Particular solutions in a convex quadrilateral

The vertices are A(0, 0), B(5, 0), C(4, 2) and D(0, 1), anticlockwise. Enclose the lowest eigenvalues of the continuum −∇² with hard walls.

Bounds are rounded outwards (lower ones down, upper ones up), and the relative error ε is rounded up.

In polar coordinates about a corner, with θ = 0 on the next side and continuous across the polygon, write [ν] = J_ν(2.07r) sin νθ. If ν is a multiple of 180°/angle, this vanishes on both adjacent sides. The sum u of the terms below solves −∇²u = 2.07²u exactly, and is fitted to be small on the walls. Every fit starts from an accurate finite-element estimate of the level.

corner | angle | terms | r, θ at (3, 0.8) | value there
A | 90° | 0.04[2] + 0.16[4] + 0.54[6] | 3.105, 14.9° | 0.192
B | 63.43° | −0.03[5.675] | 2.154, 41.6° | 0.003
C | 102.53° | 1.57[1.756] + 0.74[3.511] + 0.85[5.267] | 1.562, 36.2° | 0.801
D | 104.04° | −0.02[1.730] − 0.17[3.460] − 0.09[5.190] | 3.007, 86.2° | 0.001

side | u at its midpoint, corner by corner | proved bound on its size along the side
AB | −0.062 + 0.055 = −0.007 | 0.024
BC | 0.018 − 0.024 = −0.006 | 0.024
CD | −0.0196 + 0.0052 = −0.0144 | 0.018
DA | −0.0028 + 0.0051 = 0.0023 | 0.015

On the disc of radius 0.8 about (3, 0.8), the angular mean of u is 0.997 J₀(2.07r), whose square integrates to 0.997²π×0.8²(J₀² + J₁²), with J₀ = 0.423 and J₁ = 0.575 at the rim. So ‖u‖ ≥ 1.00. Then ε = (wall maximum)√area/‖u‖ ≤ 0.024√7/1.00 ≤ 0.064, and Moler–Payne puts a level between 2.07²/(1 ± ε), in [4.02, 4.58]. It is λ₁, since finite elements prove λ₂ ≥ 6.48. Longer sums, with the wavenumber refitted, give:

terms | relative error ε | lower | upper | time
16 | 0.012 | 4.22 | 4.33 | 0.1 s
24 | 0.00058 | 4.2755 | 4.2805 | 0.2 s
32 | 6.1×10⁻⁶ | 4.277968 | 4.278022 | 0.2 s
40 | 2.2×10⁻⁷ | 4.2779941 | 4.2779961 | 0.3 s

With one corner left out and all 32 terms placed at the others, ε is 0.0032 without C (ν = 1.756), 0.00048 without D (ν = 1.730), 5.8×10⁻⁵ without B (ν = 2.838) and 4.8×10⁻⁵ without A (ν = 2).

Higher levels are enclosed in the same way, and numbered by finite-element bounds on their neighbours.

level | the one before ≤ | the next ≥ | ε, 40 terms | enclosure
2 | 4.28 | 9.08 | 4.4×10⁻⁶ | 6.547636 to 6.547695
3 | 6.55 | 12.2 | 1.2×10⁻⁵ | 9.20103 to 9.20127
4 | 9.21 | 13.5 | 3.0×10⁻⁵ | 12.44799 to 12.44874